42 particles with the Coulomb repulsion 1/r in a periodic 2D cell

42 identical classical particles lie in a periodic cell of area 42, which is a 1 : 3 rectangle. They and their images interact by v(r) = 1/r, in a uniform neutralizing background. Enclose e₀, the least value of the energy per particle e.

Bounds, including those on the frustration, are rounded outwards (lower ones down, upper ones up) after allowing for numerical error, which can move even a round value. Gaps come from the printed bounds.

The edges are 3.742, 11.225, and the wave exp(2πik·x) with indices (n₁ n₂) has k² = q/126, where q = 9n₁² + n₂². Take Ewald's split v = s + w with s = erfc(√π r)/r, and let a hat denote the Fourier transform. Then e = b + ½ Σ s(r) + ½ Σ m ŵ(k). The first sum is over a particle's partners and images, averaged over particles, and the second over k ≠ 0, with m = |Σ exp(2πik·x)|²/1764. The constant is b = [−ŝ(0) − w(0)]/2 = −2. Both sums are nonnegative, so e₀ ≥ −2.0001.

A Bravais lattice fits if its reciprocal basis has integer indices with determinant ±42. The best found are:
basis | q | first three r (partners) | ½ Σ s | ½ Σ m ŵ | e, at most
(2 10) (4 −1) | 136, 145 | 1.039 (2), 1.073 (2), 1.116 (2) | 0.02016 | 0.02016 | −1.95968
(1 11) (4 2) | 130, 148 | 1.016 (2), 1.084 (2), 1.134 (2) | 0.02077 | 0.02077 | −1.95846
(3 7) (3 −7) | 130, 130 | 1.016 (4), 1.247 (2), 1.604 (2) | 0.022905 | 0.022905 | −1.95419
(3 −6) (1 12) | 117, 153 | 0.964 (2), 1.102 (2), 1.195 (2) | 0.023824 | 0.023824 | −1.95235
None of 304 numerical descents beats the first.

Following Delsarte and Yudin, move a function g(x) = Σ g_k cos(2πk·x)/42 from the first sum to the second. Both stay nonnegative if g lies below s summed over images and g_k ≥ −ŵ(k), and the bound rises by [g₀ − g(0)]/2. Linear programs find g, and Taylor bounds on boxes prove the inequality. Gaps are relative to the 0.0403 between b and the upper bound. Unused waves have g_k = 0, so their ½ Σ m ŵ is dropped, which is listed for the best trial on the same scale. The relaxed (dual) optimum can give an unused wave an impossible m ≤ −0.002, and the first with k² < 5.5 is named.
q up to | waves | lower bound | gap | dropped | violated | seconds
40 | 44 | −1.9968 | 92% | 50% | m(1 6) = −0.31 | 0.2
82 | 84 | −1.9850 | 63% | 50% | m(2 7) = −0.64 | 0.3
136 | 140 | −1.9808 | 52% | 28% | m(4 2) = −0.059 | 0.4
277 | 294 | −1.96061 | 2.3% | under 0.1% | m(0 17) = −0.072 | 0.9 (second of two passes)
421 | 436 | −1.96014 | 1.1% | under 0.1% | m(4 17) = −0.061 | 2.5
634 | 670 | −1.96013 | 1.1% | under 0.1% | m(7 14) = −0.054 | 5.0
So −1.96013 ≤ e₀ ≤ −1.95968.

Some waves of the best certificate, with m averaged over those related by symmetry (uncertified; 0 means zero within the solvers' tolerance):
indices | number | q | k | ŵ | ŵ + g_k | m, relaxed | m, trial
(0 1) | 2 | 1 | 0.089 | 9.24 | 9.28 | 0 | 0
(0 2) | 2 | 4 | 0.178 | 3.68 | 3.71 | 0 | 0
(0 3) | 2 | 9 | 0.267 | 1.88 | 1.90 | 0 | 0
(1 10) | 4 | 109 | 0.930 | 0.0212 | 0.00469 | 0 | 0
(2 9) | 4 | 117 | 0.964 | 0.0163 | 0.0026 | 0 | 0
(3 6) | 4 | 117 | 0.964 | 0.0163 | 0.0021 | 0 | 0
(0 11) | 2 | 121 | 0.980 | 0.0143 | 0.0015 | 0 | 0
(1 11) | 4 | 130 | 1.016 | 0.0107 | 2.8×10⁻⁵ | 0 | 0
(3 7) | 4 | 130 | 1.016 | 0.0107 | 0.00032 | 0 | 0
(2 10) | 4 | 136 | 1.039 | 0.00886 | 0 | 0.42 | 0.50
(0 12) | 2 | 144 | 1.069 | 0.00689 | 0 | 0.018 | 0
(4 0) | 2 | 144 | 1.069 | 0.00689 | 0 | 0.56 | 0
(3 8) | 4 | 145 | 1.073 | 0.00668 | 0 | 0.12 | 0
(4 1) | 4 | 145 | 1.073 | 0.00668 | 0 | 0.059 | 0.50
(4 2) | 4 | 148 | 1.084 | 0.00608 | 0 | 0.059 | 0
(1 12) | 4 | 153 | 1.102 | 0.00521 | 0 | 0.10 | 0
(4 3) | 4 | 153 | 1.102 | 0.00521 | 0 | 0.093 | 0
(2 11) | 4 | 157 | 1.116 | 0.00461 | 0 | 0.37 | 0.50
(4 4) | 4 | 160 | 1.127 | 0.00420 | 0.00011 | 0 | 0
(3 9) | 4 | 162 | 1.134 | 0.00395 | 0.00045 | 0 | 0
Over all waves, and from unrounded values, the trial's ½ Σ (ŵ + g_k) m is 1% of the gap, and its pairs' s − g is the rest.

The infinite triangular crystal has e = −1.960516. This cell provably frustrates it, by between 0.00038 and 0.00084 per particle.